A gap by homotopy, when a simple bound is too crude: one C–S π bond and two lone pairs of thioformaldehyde

Thioformaldehyde (CH₂S, SMILES C=S). It lies in the yz plane. Bond lengths in Å: C–S 1.60. We keep 6 electrons in 7 localized RHF/cc-pVDZ orbitals, and freeze the other 18. Filled in the mean field: 1 = s(S), 2 = πx(C–S), 3 = py(S). Empty: 4 = πx*(C–S), 5 = outer dxy(S), 6 = outer hybrid(S), 7 = outer dx²−y²(S). Outer orbitals lie beyond the valence shells.
H = Σ h_pq E_pq + ½ Σ (pq|rs) (E_pq E_rs − δ_qr E_ps), where E_pq = a†_p↑ a_q↑ + a†_p↓ a_q↓. It is defined by these rounded integrals, in millihartree, with h_pq = h_qp and (pq|rs) = (qp|rs) = (rs|pq). Any others are small, and are set to zero.
h11 = −2808, h22 = −2227, h33 = −2377, h44 = −1896, h55 = −1707, h66 = −1450, h77 = −1699, h17 = −16, h24 = 298, h36 = 362
(11|11) = 564, (11|22) = 367, (11|33) = 461, (11|44) = 346, (11|55) = 489, (11|66) = 434, (11|77) = 485, (22|22) = 408, (22|33) = 364, (22|44) = 405, (22|55) = 401, (22|66) = 331, (22|77) = 401, (33|33) = 467, (33|44) = 337, (33|55) = 471, (33|66) = 412, (33|77) = 469, (44|44) = 452, (44|55) = 364, (44|66) = 316, (44|77) = 365, (55|55) = 529, (55|66) = 412, (55|77) = 494, (66|66) = 392, (66|77) = 410, (77|77) = 522
(12|12) = 44, (13|13) = 90, (14|14) = 46, (15|15) = 47, (16|16) = 46, (17|17) = 47, (23|23) = 17, (24|24) = 118, (25|25) = 50, (26|26) = 6, (27|27) = 51, (34|34) = 11, (35|35) = 80, (36|36) = 70, (37|37) = 78, (45|45) = 34, (46|46) = 5, (47|47) = 33, (56|56) = 20, (57|57) = 16, (67|67) = 19
(11|17) = 4, (11|24) = −108, (11|36) = −122, (22|17) = 21, (22|36) = −42, (33|17) = −31, (33|24) = −69, (33|36) = −86, (44|17) = 17, (44|24) = 56, (44|36) = −38, (55|17) = 2, (55|24) = −95, (55|36) = −91, (66|17) = −22, (66|24) = −55, (66|36) = −78, (77|17) = 2, (77|24) = −92, (77|36) = −89
(12|14) = −44, (12|27) = 39, (12|35) = 51, (12|47) = −33, (12|56) = −18, (13|16) = −50, (13|25) = 54, (13|37) = −70, (13|45) = −47, (13|67) = 25, (14|27) = −39, (14|35) = −50, (14|47) = 32, (14|56) = 19, (15|23) = 25, (15|26) = −6, (15|34) = −22, (15|46) = 10, (16|25) = −25, (16|37) = 33, (16|45) = 24, (16|67) = −23, (17|24) = −16, (17|36) = 9, (23|26) = −1, (23|34) = −12, (23|46) = 4, (24|36) = 38, (25|37) = −35, (25|45) = −39, (25|67) = 9, (26|34) = 3, (26|46) = −4, (27|35) = 36, (27|47) = −38, (27|56) = −9, (34|46) = −4, (35|47) = −27, (35|56) = −24, (37|45) = 28, (37|67) = −23, (45|67) = −9, (47|56) = 10

The aim is a proved window on the lowest singlet level of one symmetry, starting from an operator below H whose levels can be written down. The exact low levels and their states were computed first, by diagonalization. No proof relies on them, but they were used to pose the problem, and help to choose the symmetry, where to start, which bounds to try or keep and when to stop. A ket such as |2u2d000⟩ is the normalized, spin-adapted configuration with those occupations n1, n2, …, where u and d are single electrons that raise and lower the running spin by ½ (Condon–Shortley phases, creators in orbital order). Numbers are shown rounded, so 0.00 need not be exactly zero, and bounds are rounded outwards. Any number whose inputs aren't all shown comes from unrounded values, and a list of the lowest or largest may stop within a tie.

Setting up
Every term of H conserves the parity of n2 + n4 + n5 and of n3 + n5 + n6. E₁ ≤ E₂ ≤ … are the levels of H on the 136 singlet configurations of 6 electrons with n2 + n4 + n5 even and n3 + n5 + n6 even.
Measure energies from ⟨2220000|H|2220000⟩ = 2h11 + 2h22 + 2h33 + (11|11) + (22|22) + (33|33) + 4(11|22) + 4(11|33) + 4(22|33) − 2(12|12) − 2(13|13) − 2(23|23) = −2·2808 − 2·2227 − 2·2377 + 564 + 408 + 467 + 4·367 + 4·461 + 4·364 − 2·44 − 2·90 − 2·17 = −8919. The mean field of |2220000⟩, F_pq = h_pq + Σ_r n_r [(pq|rr) − ½(pr|rq)], has F11 = −722, F22 = −418, F33 = −367, F44 = 105, F55 = 838, F66 = 782 and F77 = 835, with the rest at most 1 in size.
The lowest diagonal energies:
  |2220000⟩ at 0
  ⟨2u2d000|H|2u2d000⟩ = F44 − F22 − (22|44) + 2(24|24) = 105 + 418 − 405 + 2·118 = 354 (πx → πx*)
  ⟨2022000|H|2022000⟩ = 2F44 − 2F22 + (22|22) + (44|44) − 4(22|44) + 2(24|24) = 2·105 + 2·418 + 408 + 452 − 4·405 + 2·118 = 522 (πx² → πx*²)
  ⟨2202000|H|2202000⟩ = 2F44 − 2F33 + (33|33) + (44|44) − 4(33|44) + 2(34|34) = 2·105 + 2·367 + 467 + 452 − 4·337 + 2·11 = 537 (py(S)² → πx*²)
  |22u00d0⟩ at 877

A trial state for E₁
Let ψ be the normalized lowest state in a trial space of selected configurations, with the mean μ (an upper bound), the residual r = (H − μ)ψ and the variance σ² = |r|². Select |2220000⟩. Then μ = 0.0 and σ² = 83400. Adding a configuration f, with residual r and Δ = H_ff − μ, should lower μ by the second-order gain √(Δ²/4 + r²) − Δ/2 ≈ r²/Δ. Each addition cancels its share of σ², but brings new residuals.
Candidates to add:
  |2200200⟩: r = 80, Δ = 1682, gain 3.8, share 8%
  |2200020⟩: r = 70, Δ = 1649, gain 3.0, share 6%
  |2200002⟩: r = 78, Δ = 1673, gain 3.6, share 7%
  |2uud0d0⟩: r = −61, Δ = 1152.5, gain 3.2, share 4%
  |2uu0d0d⟩ (πx py(S) → outer dxy(S) outer dx²−y²(S)): r = 123, Δ = 1929.5, gain 7.8, share 18%
  |2022000⟩: r = 118, Δ = 522, gain 25, share 17%
  |u2dud00⟩: r = 72, Δ = 1430, gain 3.6, share 6%
Add all but |2200020⟩ and |2uud0d0⟩, the best five of these for μ. Then μ = −42.38 and σ² = 33400. If the first level is E and the second is at least β > μ, then ⟨(H − E)(H − β)⟩ ≥ 0 gives Temple's bound E ≥ μ − σ²/(β − μ), whose last term is the loss.

Dropping every square
For any occupations ν, put ρ_pp = n_p − ν_p and, for p < q, ρ_pq = E_pq + E_qp. With a and b running over these pairs, H = c + Σ u_a ρ_a + W, where W = ½ Σ (a|b) ρ_a ρ_b and u_pq = h_pq + Σ_r [ν_r (pq|rr) − ½(pr|rq)]. Any part of W with a positive definite matrix is a sum of squares and can be dropped, as in Onsager's argument.
Take ν from |2220000⟩, so that u_pq = F_pq + ½ Σ_r (ν_r − 1)(pr|rq):
  u11 = −722 + ½(564 + 44 + 90 − 46 − 47 − 46 − 47) = −466
  u22 = −418 + ½(44 + 408 + 17 − 118 − 50 − 6 − 51) = −296
  u33 = −367 + ½(90 + 17 + 467 − 11 − 80 − 70 − 78) = −199.5
  u44 = 105 + ½(46 + 118 + 11 − 452 − 34 − 5 − 33) = −69.5
  u55 = 838 + ½(47 + 50 + 80 − 34 − 529 − 20 − 16) = 627
  u66 = 782 + ½(46 + 6 + 70 − 5 − 20 − 392 − 19) = 625
  u77 = 835 + ½(47 + 51 + 78 − 33 − 16 − 19 − 522) = 628
  u17 = −20, u24 = −15.5, u36 = −5
There W has the mean ½ Σ (pq|pq)⟨ρ_pq²⟩ = 46 + 47 + 46 + 47 + 118 + 50 + 6 + 51 + 11 + 80 + 70 + 78 = 650, so c = −650. The rounded matrix (a|b) is positive definite, by an exact check, once 0.5 is added to each (pq|pq) with p < q. As ρ_pq² ≤ 4, this shows that W ≥ −½·0.5·4·21 = −21. That leaves the one-electron operator 1252 + Σ u_pq E_pq. Rotating the orbitals within each symmetry to diagonalize u turns its diagonal into −466.4, −297.1, −199.5, −68.4, 627.0, 625.0 and 628.4. The lowest fillings in this sector:
  2220000, one singlet: 1252 − 2·466.4 − 2·297.06 − 2·199.5 = −673.9
  2121000, one singlet: −673.9 + 297.06 − 68.44 = −445.3
  2202000, one singlet: −673.9 + 2·199.5 − 2·68.4 = −411.7
  2022000, one singlet: −673.9 + 2·297.06 − 2·68.44 = −216.7
  0222000, one singlet: −673.9 + 2·466.366 − 2·68.444 = 121.9
  2210010, one singlet: −673.9 + 199.53 + 625.03 = 150.7
  2111010, two singlets: −673.9 + 297.1 + 199.5 − 68.4 + 625.0 = 379.3
So E₁ ≥ −674, E₂ ≥ −446, E₅ ≥ 121 and E₆ ≥ 150. With β = −446, which isn't above μ, there's no bound yet.

Putting the squares back gradually
Call that one-electron operator B. As V = H − B ≥ 0, every level of H(s) = B + sV rises with s. So start from a level of B that is high enough, and raise s, so that the level below rises towards it. A lower bound on that level there holds for all larger s, which leaves one level fewer to follow (Goerisch's and Plum's homotopy).
The eigenvalues θ₁ ≤ θ₂ ≤ … of H in a trial space of selected configurations (Ritz values) bound the levels from above. Their unit vectors φ_k, with the largest coefficient positive, have residuals r_k = (H − θ_k)φ_k outside that space. Lehmann's bound is Temple's for m states at once. If level m + 1 is at least β > θ_m, then levels 1 to m are at least the eigenvalues, in order, of the matrix L_kl = θ_k δ_kl − r_k·r_l/√((β − θ_k)(β − θ_l)). For every s, select the 117 configurations with at most four electrons moved from |2220000⟩. Each bound is L's top eigenvalue. At each stage, scan all the remaining s up to 1, in steps of 0.02, and take the one with the highest bound plus 15s, which favours long steps. The rows show that s, up to two others near it and the one nearest the estimate. The homotopy was run from each of B's levels 3 to 8, in each of three trial spaces. The run below was picked, among those of at most four stages that raise s at least twice, for a wide gap at a low cost. A run with more stages reached β = 275 (computed).
At s = 0, θ₅ = 122 belongs to 1.00|0222000⟩ + 0.01|02u20d0⟩ + …, in which ⟨V⟩ = 1259. So it should reach β = 150 near s = 28/1259 = 0.02. From the scan:
  s = 0: θ₅ = 121.9, L55 = 121.9 − 0/28.1 = 121.9, level 5 ≥ 121
  s = 0.02: θ₅ = 147.1, L55 = 147.07 − 0.000553/2.93 = 147.1, level 5 ≥ 147
  s = 0.06: θ₅ = 194.4, too far
Take s = 0.02, so E₅ ≥ 147.
At s = 0.02, θ₄ = −202 belongs to 1.00|2022000⟩ − 0.09|2u2d000⟩ + …, in which ⟨V⟩ = 724. So it should reach β = 147 near s = 0.02 + 349/724 = 0.50. From the scan:
  s = 0.36: θ₄ = 46.8, L44 = 46.8 − 6.88/100 = 46.7, level 4 ≥ 46
  s = 0.4: θ₄ = 76.5, L44 = 76.5 − 9.69/70.5 = 76.4, level 4 ≥ 76
  s = 0.48: θ₄ = 136.3, L44 = 136.33 − 17.8/10.7 = 134.7, level 4 ≥ 134
  s = 0.5: θ₄ = 151.4, too far
Take s = 0.48, so E₄ ≥ 134.
At s = 0.48, θ₃ = 34 belongs to 0.99|2202000⟩ − 0.09|2022000⟩ + …, in which ⟨V⟩ = 906. So it should reach β = 134 near s = 0.48 + 100/906 = 0.59. From the scan:
  s = 0.48: θ₃ = 33.8, L33 = 33.8 − 14.5/100 = 33.7, level 3 ≥ 33
  s = 0.52: θ₃ = 70.0, L33 = 70.0 − 19.1/64.0 = 69.7, level 3 ≥ 69
  s = 0.58: θ₃ = 123.9, L33 = 123.9 − 27.7/10.1 = 121.2, level 3 ≥ 121
  s = 0.6: θ₃ = 141.8, too far
Take s = 0.58, so E₃ ≥ 121.
At s = 0.58, θ₂ = −4 belongs to 0.98|2u2d000⟩ − 0.15|2022000⟩ + …, in which ⟨V⟩ = 713. So it should reach β = 121 near s = 0.58 + 125/713 = 0.755. From the scan:
  s = 0.62: θ₂ = 24.9, L22 = 24.9 − 49.0/96.1 = 24.4, level 2 ≥ 24
  s = 0.72: θ₂ = 94.7, L22 = 94.746 − 85.8/26.3 = 91.5, level 2 ≥ 91
  s = 0.74: θ₂ = 108.5, L22 = 108.5 − 95.0/12.5 = 100.9, level 2 ≥ 100
  s = 0.76: θ₂ = 122.3, too far
Take s = 0.74, so E₂ ≥ 100.

Closing the window on E₁
With β = 100, E₁ ≥ −42.38 − 33400/142 = −278. From here, aim for a window of at most 2 on E₁.

Improving the trial state for E₁
The largest |r| are 67 on |2200020⟩, 60 on |ud2u00d⟩ and 45 on |0220200⟩. Totals above each cut:
  above 20: 19 configurations, gain 18, share 93%
  above 10: 24 configurations, gain 19, share 97%
  above 5: 37 configurations, gain 20, share 99%
  above 3: 49 configurations, gain 20, share 99.6%
This step's goal is to bring the window on E₁ below 1.8. Of the cuts on |r| that were tried (50, 30, 20, 10, 5 and 3), take the highest that meets the goal. Add all above 3, and then any whose new residuals are above it, which takes the trial space from six to 80 configurations. Then μ = −61.67 and σ² = 158. So E₁ ≥ −61.669 − 158/162 = −62.65.

Result
So E₁ lies in [−62.65, −61.66], a window of 0.99. Diagonalization gives E₁ = −61.723 and E₂ = 283 (computed).

A second case: 6 electrons in a triplet, with the same Hamiltonian

The aim is a proved window on the lowest triplet level of one symmetry, starting from an operator below H whose levels can be written down. Again the exact levels and states were used to pose the problem, and help to choose the symmetry, where to start, which bounds to try or keep and when to stop.

Setting up
Every term of H conserves the parity of n2 + n4 + n5 and of n3 + n5 + n6. E₁ ≤ E₂ ≤ … are the levels of H on the 150 triplet configurations of 6 electrons with n2 + n4 + n5 odd and n3 + n5 + n6 odd.
Measure energies from ⟨22uu000|H|22uu000⟩ = −8784. The mean field of |22uu000⟩ has F11 = −815, F22 = −427.5, F33 = −269, F44 = −0.5, F55 = 754, F66 = 718.5, F77 = 753.5 and F24 = 91, with the rest at most 6 in size.
The lowest diagonal energies:
  |22uu000⟩ at 0
  ⟨2uu2000|H|2uu2000⟩ = F44 − F22 + ½(44|44) − (22|44) − ½(23|23) + ½(24|24) + ½(34|34) = −0.5 + 427.5 + ½·452 − 405 − ½·17 + ½·118 + ½·11 = 304 (πx → πx*)
  |2u200u0⟩ at 734
  ⟨220u0u0|H|220u0u0⟩ = F66 − F33 + ½(33|33) − (33|66) + ½(34|34) + ½(36|36) − ½(46|46) = 718.5 + 269 + ½·467 − 412 + ½·11 + ½·70 − ½·5 = 847 (py(S) → outer hybrid(S))
  |u220u00⟩ at 936, |202u0u0⟩ at 959

A trial state for E₁
Select |22uu000⟩. Then μ = 0.0 and σ² = 67300.
Candidates to add:
  |220u0u0⟩: r = −51, Δ = 847, gain 3.1, share 4%
  |2200u0u⟩: r = −55, Δ = 1495, gain 2.0, share 4%
  |2uu2000⟩: r = 113, Δ = 304, gain 37, share 19%
  |2u0ud0u⟩: r = −58, Δ = 1672, gain 2.0, share 5%
  |u220u00⟩: r = 47, Δ = 936, gain 2.4, share 3%
  |u2ud00u⟩: r = −49, Δ = 1088, gain 2.2, share 4%
  |u2du00u⟩: r = 60, Δ = 1231, gain 2.9, share 5%
  |ud2uu00⟩: r = −55.9, Δ = 1178.5, gain 2.6, share 5%
Add all but |220u0u0⟩, |2200u0u⟩ and |u2ud00u⟩, the best five of these for μ. Then μ = −47.1 and σ² = 41400. Choosing by gain gives μ = −46.2, σ² = 44900. Choosing by share gives μ = −47.0, σ² = 40400.

Dropping every square
Take ν from |22uu000⟩, so that u_pq = F_pq + ½ Σ_r (ν_r − 1)(pr|rq):
  u11 = −815 + ½(564 + 44 − 47 − 46 − 47) = −581
  u22 = −427.5 + ½(44 + 408 − 50 − 6 − 51) = −255
  u33 = −269 + ½(90 + 17 − 80 − 70 − 78) = −329.5
  u44 = −0.5 + ½(46 + 118 − 34 − 5 − 33) = 45.5
  u55 = 754 + ½(47 + 50 − 529 − 20 − 16) = 520
  u66 = 718.5 + ½(46 + 6 − 20 − 392 − 19) = 529
  u77 = 753.5 + ½(47 + 51 − 16 − 19 − 522) = 524
  u17 = −4 + ½(4 + 39 + 23 − 2) = 28
  u36 = 6 + ½(−50 − 1 + 24 + 78 + 23) = 43
  u24 = 109.5
There W has the mean ½ Σ (pq|pq)⟨ρ_pq²⟩ = ½·90 + ½·46 + 47 + 46 + 47 + ½·17 + ½·118 + 50 + 6 + 51 + ½·80 + ½·70 + ½·78 + ½·34 + ½·5 + ½·33 = 532.5, so c = −532.5. The rounded matrix (a|b) is positive definite, by an exact check, once 0.5 is added to each (pq|pq) with p < q. As ρ_pq² ≤ 4, this shows that W ≥ −½·0.5·4·21 = −21. That leaves the one-electron operator 1402.5 + Σ u_pq E_pq. Rotating the orbitals within each symmetry to diagonalize u turns its diagonal into −581.7, −290.7, −331.6, 81.2, 520.0, 531.1 and 524.7. The lowest fillings in this sector:
  2211000, one triplet: 1402.5 − 2·581.7 − 2·290.7 − 331.6 + 81.2 = −592.7
  2112000, one triplet: −592.73 + 290.7 + 81.17 = −220.9
  2120010, one triplet: −592.7 + 290.7 − 331.6 − 81.2 + 531.1 = −183.7
  1220100, one triplet: −592.7 + 581.7 − 331.6 − 81.2 + 520.0 = 96.2
  2021010, one triplet: −592.7 + 2·290.67 − 331.6 + 531.1 = 188.1
  2201010, one triplet: −592.7 + 331.65 + 531.15 = 270.1
  1121100, three triplets: −592.73 + 581.7 + 290.67 − 331.65 + 520.0 = 467.99
  1211001, three triplets: −592.7 + 581.7 + 524.7 = 513.7
So E₁ ≥ −593, E₂ ≥ −221, E₆ ≥ 270 and E₇ ≥ 467. With β = −221, which isn't above μ, there's no bound yet.

Putting the squares back gradually
For every s, select the 111 configurations with at most three electrons moved from |22uu000⟩. The homotopy was run from each of B's levels 3 to 8, in each of three trial spaces. The run below was picked, among those of at most four stages that raise s at least twice, for a wide gap at a low cost. A run with more stages reached β = 305 (computed).
At s = 0, θ₆ = 270 belongs to 0.95|220u0u0⟩ + 0.31|2u020u0⟩ + …, in which ⟨V⟩ = 537. So it should reach β = 467 near s = 197/537 = 0.37. From the scan:
  s = 0.24: θ₆ = 396.8, L66 = 396.8 − 33.0/70.2 = 396.3, level 6 ≥ 396
  s = 0.3: θ₆ = 428.4, L66 = 428.38 − 54.0/38.6 = 426.98, level 6 ≥ 426
  s = 0.36: θ₆ = 461.3, L66 = 461.32 − 128/5.68 = 438.8, the other entries lift the top eigenvalue to 446.4, level 6 ≥ 446
Take s = 0.36, so E₆ ≥ 446. There θ₅ = 444.8 leaves no room for another step, but the same matrix gives E₅ ≥ 412. There θ₄ = 407.3 leaves no room for another step, but the same matrix gives E₄ ≥ 397.
At s = 0.36, θ₃ = 158 belongs to 0.98|2u200u0⟩ − 0.18|202u0u0⟩ + …, in which ⟨V⟩ = 913. So it should reach β = 397 near s = 0.36 + 239/913 = 0.62. From the scan:
  s = 0.52: θ₃ = 300.7, L33 = 300.74 − 1440/96.3 = 285.8, level 3 ≥ 285
  s = 0.58: θ₃ = 352.7, L33 = 352.7 − 1787/44.3 = 312.4, level 3 ≥ 312
  s = 0.6: θ₃ = 369.8, L33 = 369.84 − 1910/27.16 = 299.5, level 3 ≥ 299
  s = 0.62: θ₃ = 386.8, L33 = 386.837 − 2035/10.163 = 186.6, level 3 ≥ 186
Take s = 0.58, so E₃ ≥ 312.
At s = 0.58, θ₂ = 92 belongs to 0.94|2uu2000⟩ + 0.31|22uu000⟩ + …, in which ⟨V⟩ = 520. So it should reach β = 312 near s = 0.58 + 220/520 = 1.00. From the scan:
  s = 0.92: θ₂ = 265.2, L22 = 265.2 − 225/46.8 = 260.4, level 2 ≥ 260
  s = 0.98: θ₂ = 295.2, L22 = 295.2 − 278/16.8 = 278.65, level 2 ≥ 278
  s = 1: θ₂ = 305.2, L22 = 305.21 − 297.4/6.79 = 261.4, level 2 ≥ 261
Take s = 0.98, so E₂ ≥ 278.

Closing the window on E₁
With β = 278, E₁ ≥ −47.1 − 41400/325 = −175. From here, aim for a window of at most 2 on E₁.

Improving the trial state for E₁
The largest |r| are 61 on |20uu002⟩, 59 on |20uu200⟩ and 49 on |02uu200⟩. Totals above each cut:
  above 30: 18 configurations, gain 20, share 82%
  above 20: 24 configurations, gain 23, share 92%
  above 10: 34 configurations, gain 24, share 98%
  above 5: 46 configurations, gain 24, share 99.4%
This step's goal is to bring the window on E₁ below 1.8. Of the cuts on |r| that were tried (50, 30, 20, 10 and 5), take the highest that meets the goal. Add all above 5, and then any whose new residuals are above it, which takes the trial space from six to 71 configurations. Then μ = −69.67 and σ² = 358. So E₁ ≥ −69.667 − 358/348 = −70.70.

Result
So E₁ lies in [−70.7, −69.66], a window of 1.04. Diagonalization gives E₁ = −69.787 and E₂ = 305 (computed).